The dipole moment μ_y of HSCu from density matrices under an energy cap

HSCu lies in the yz plane, with z pointing from S to Cu and H on the +y side. It has S–H = 1.36 Å, S–Cu = 2.14 Å and ∠HSCu = 93°. Ĥ is the Coulomb Hamiltonian of 6 electrons (40 more are frozen) in 8 orbitals: 16a′² 17a′² 6a″² of Hartree–Fock (RHF) in def2-TZVP, and the span of their 5 most occupied MP2 natural virtuals. Its rounded integrals define a finite-basis problem, not the continuum one. Energies are in mEh, with totals counted from E(RHF) = −2037.078 Eh. The Fock levels are 16a′ −462 (57% on S), 17a′ −346 (80% on S), 6a″ −318 (98% on S), 18a′ 355, 19a′ 480, 7a″ 513, 20a′ 539 and 8a″ 592. Percentages are uncertified weights of orbitals on atoms and, below, of vectors in excitations i → a of the RHF determinant (only the largest are listed).

ψ is the lowest of 606 ¹A′ states (in Cs), and A is the dipole moment μ_y, Σqy over all charges q, about the centre of nuclear charge (in D). Operators are projected on these states. Enclose ⟨A⟩ in ψ by semidefinite programs over the 583 elements of the one- and two-electron density matrices, given the electron number N, the spin S and an upper bound U on the energy. Bounds are rounded outwards. Widths are taken from the printed bounds; other table entries, intermediate steps and diagnostics use unrounded values.

The one-electron matrix of A has the rounded eigenvalues −3.55, −2.8, −2.6, 0.07, 0.08, 1.81, 1.99, 2.2, and the frozen electrons add 2.23. Filling the unrounded ones from either end with 3 pairs gives A₋ = −15.7 ≤ A ≤ A₊ = 14.3. Shell by shell, RHF gives 2.2296 (frozen electrons) − 2×0.8473 (16a′) + 2×0.0180 (17a′) + 2×0.0245 (6a″) ≈ 0.620. Every state has ⟨O†O⟩ ≥ 0 for O ~ aa (D), a†a† (Q) and a†a (G), and ⟨O†O + OO†⟩ ≥ 0 for aaa (T1) and a†aa (T2). For O ~ a†a that keep its spin and spatial symmetry, the eigenstate ψ also obeys 13 Brillouin equations ⟨[Ĥ, O]⟩ = 0 (B) and, being the lowest, stability, ⟨[O†, [Ĥ, O]]⟩ ≥ 0 (St). So ⟨A⟩ lies between the extremes of A over all density matrices that pass these tests and have ⟨Ĥ⟩ ≤ U; no gap is needed. With U = −76.12, from full CI, verified dual solutions give these intervals, whose widths are in units of 0.0242, the distance from RHF's 0.6201 to the uncertified true 0.6443:
conditions | largest block | seconds | energy ≥ | ⟨A⟩ | width
D and occupations ≤ 2 | 21 | 0.48 | −561 | [−6.6, 8.0] | 600
DQ | 21 | 0.68 | −410 | [−5.1, 6.4] | 480
DQG | 34 | 1.9 | −85.7 | [−0.5, 1.8] | 95
DQG + B | 34 | 1.6 | −85.7 | [0.54, 0.75] | 8.7
DQG + T1 + T2 | 260 | 72 | −76.37 | [0.46, 0.83] | 15
DQG + T1 + T2 + B | 260 | 74 | −76.37 | [0.631, 0.657] | 1.1

B removes 91% of the DQG width. It cannot raise the energy bound, since the relaxed set is closed under orbital rotations. T1 and T2 take the distance from that bound to U from 9.58 to 0.25, for which a square-root law predicts a width of 2.3×√(0.25/9.58) ≈ 0.37; it is 0.37. Keeping occupations between 0 and 2, DQG + B gives [0.44, 0.81] without D, [0.52, 0.77] without Q and [−0.9, 2.2] without G.

On states of this N and S, with the squares O†O sorted by O's spin, the DQG certificates read, with rounded multipliers, A + 0.5 ⪰ 0.0596(U − Ĥ) + squares, whose mean in ψ includes 58% from singlet G, 18% from singlet D and 13% from triplet D; and 1.8 − A ⪰ 0.0587(U − Ĥ) + squares, whose mean in ψ includes 58% from singlet G, 19% from singlet D and 13% from triplet D. DQG's extreme one-electron density matrices (uncertified) differ most in:
element | of A | at the minimum | in ψ | at the maximum
16a′–18a′ | 2.47 | −0.041 | 0.034 | 0.118
17a′–19a′ | 2 | −0.081 | −0.014 | 0.047
6a″–8a″ | 2.27 | −0.075 | −0.012 | 0.048
17a′–20a′ | 1.21 | −0.054 | −0.013 | 0.026
The minimum has |⟨[Ĥ, O]⟩| = 160 for the rotation of 16a′ into 18a′, and a violated doublet T2 condition, led by a†(18a′) a(20a′) a(6a″). The maximum has |⟨[Ĥ, O]⟩| = 160 for the rotation of 16a′ into 18a′, and a violated doublet T2 condition, led by a†(18a′) a(20a′) a(6a″).

Looser caps give these intervals, beside the extremes over genuine states under the same cap:
cap U | all ¹A′ states (uncertified) | DQG | DQG + B | DQG + B + St
none | – | [−15.7, 14.3] | [−7.4, 6.2] | [−3.7, 3.7]
0 (RHF) | [−2.6, 3.8] | [−2.8, 4.0] | [0.17, 1.01] | [0.17, 1.01]
−73.5 (CISD) | [0.05, 1.2] | [−0.7, 2.0] | [0.52, 0.76] | [0.52, 0.76]
−76.12 (full CI) | [0.607, 0.682] | [−0.5, 1.8] | [0.54, 0.75] | [0.54, 0.75]

Under the RHF and CISD caps, DQG + B gives a narrower interval than perfect knowledge of which density matrices belong to states would. With no cap, B and St leave 25% of DQG's interval, and B alone 45%. The RHF value, 0.6201, is first excluded by DQG + T1 + T2 + B, and that proves that correlation in this space raises ⟨A⟩ by 0.010 to 0.037 D. ⟨A⟩ is positive, as DQG + B is the first to prove.